Temple and Schur bounds for V₅ as an open chain of 5

Sites 1, 3, 5 are V⁴⁺ (s = 1/2); sites 2, 4 are V³⁺ (s = 1). H = Σ J Sᵢ·Sⱼ over 4 bonds (model values, cm⁻¹):
J = 40 on 1–2, 4–5
J = 20 on 2–3, 3–4
Bound E(S), the lowest energy of total spin S, and find the ground state's spin.

Bounds are rounded outwards (lower ones down, upper ones up), and the squared elements w and the terms of Schur's sum are rounded up. Errors and differences come from the printed numbers.

With S(…) summing spins, H is H₀ = 40 S₁·S₂ + 40 S₄·S₅ + 20 S(1,2,4,5)·S₃ plus V = −20 S₁·S₃ − 20 S₃·S₅. If S(1,2), S(4,5) and S(1,2,4,5) have spins a, b and c, H₀ has Kambe's levels ε = 20 a(a+1) + 20 b(b+1) − 10 c(c+1) + 10 S(S+1) − 117.5. Piece by piece,
  −20 S₁·S₃ ≥ −20×(1/2)×(1/2) = −5
  −20 S₃·S₅ ≥ −20×(1/2)×(1/2) = −5
So V ≥ −5 − 5 = −10.

By Weyl, a sector's nth level is at least its nth ε − 10; ρ is this bound for n = 2. Its first Kambe state has ⟨H⟩ = η ≥ E, where each bond of V adds J × projection factors × the dot product of the groups it joins. V's squared elements w to other states follow from 6j symbols, and only nonzero ones are listed. Temple gives E ≥ η − Σw/(ρ − η) if η < ρ. The Schur complement gives E ≥ L if L < ρ and Σ w/(ε − 10 − L) ≤ η − L.

S = 1/2, 6 multiplets: (a, b, c) = (1/2, 1/2, 1) at ε = −100, (1/2, 1/2, 0) at −80, (1/2, 3/2, 1) at −40, (3/2, 1/2, 1) at −40, …
  η = −100 − 20×(−1/6)×(−1) − 20×(−1/6)×(−1) = −320/3, between −106.6667 and −106.6666, and ρ = −90.
  To (1/2, 3/2, 1) at −40: w = 20²×1/18 < 22.23
  To (3/2, 1/2, 1) at −40: w = 20²×1/18 < 22.23
  Temple: E ≥ −106.6667 − 44.46/16.6666 ≥ −109.335.
  Schur: L = −107.441 works, as 22.23/57.441 + 22.23/57.441 ≤ 0.3871 + 0.3871 = 0.7742 ≤ 0.7743.

S = 3/2, 7 multiplets: (a, b, c) = (1/2, 1/2, 1) at ε = −70, (1/2, 3/2, 2) at −50, (3/2, 1/2, 2) at −50, (1/2, 3/2, 1) at −10, …
  η = −70 − 20×(−1/6)×(1/2) − 20×(−1/6)×(1/2) = −200/3, between −66.6667 and −66.6666, and ρ = −60.
  To (1/2, 3/2, 2) at −50: w = 20²×5/24 < 83.34
  To (3/2, 1/2, 2) at −50: w = 20²×5/24 < 83.34
  To (1/2, 3/2, 1) at −10: w = 20²×1/72 < 5.556
  To (3/2, 1/2, 1) at −10: w = 20²×1/72 < 5.556
  Temple: E ≥ −66.6667 − 177.792/6.6666 ≥ −93.336, worse than Weyl's −80.
  Schur: L = −76.79 works, as 83.34/16.79 + 83.34/16.79 + 5.556/56.79 + 5.556/56.79 ≤ 4.9637 + 4.9637 + 0.0979 + 0.0979 = 10.1232 ≤ 10.1233.

Diagonalization certifies −107.24826 ≤ E(1/2) ≤ −107.24825. Errors from that upper end, relative to η − E ≈ −106.6666 + 107.24825 = 0.58165, with Schur and Ritz keeping the lowest Kambe states exactly:
  Weyl: ≥ −110 (473%)
  Temple: ≥ −109.335 (359%)
  1 to 2 states: ≥ −107.441 (33%), ≤ −106.6666 (100%)
  4 states: ≥ −107.24916 (0.16%), ≤ −107.2420 (1.1%)
  5 states: ≥ −107.24826 (<0.01%), ≤ −107.24825 (<0.01%)
Second-order perturbation theory, −106.6666 − 22.23/60 − 22.23/60 ≈ −107.408, is too low by 27% of η − E.

For other spins Weyl gives E(5/2) ≥ −10 from (1/2, 3/2, 2), E(7/2) ≥ 60 from (3/2, 3/2, 3). So S = 1/2 is lowest, by between −76.79 + 107.24825 = 30.45825 and −66.6666 + 107.24826 = 40.58166 cm⁻¹.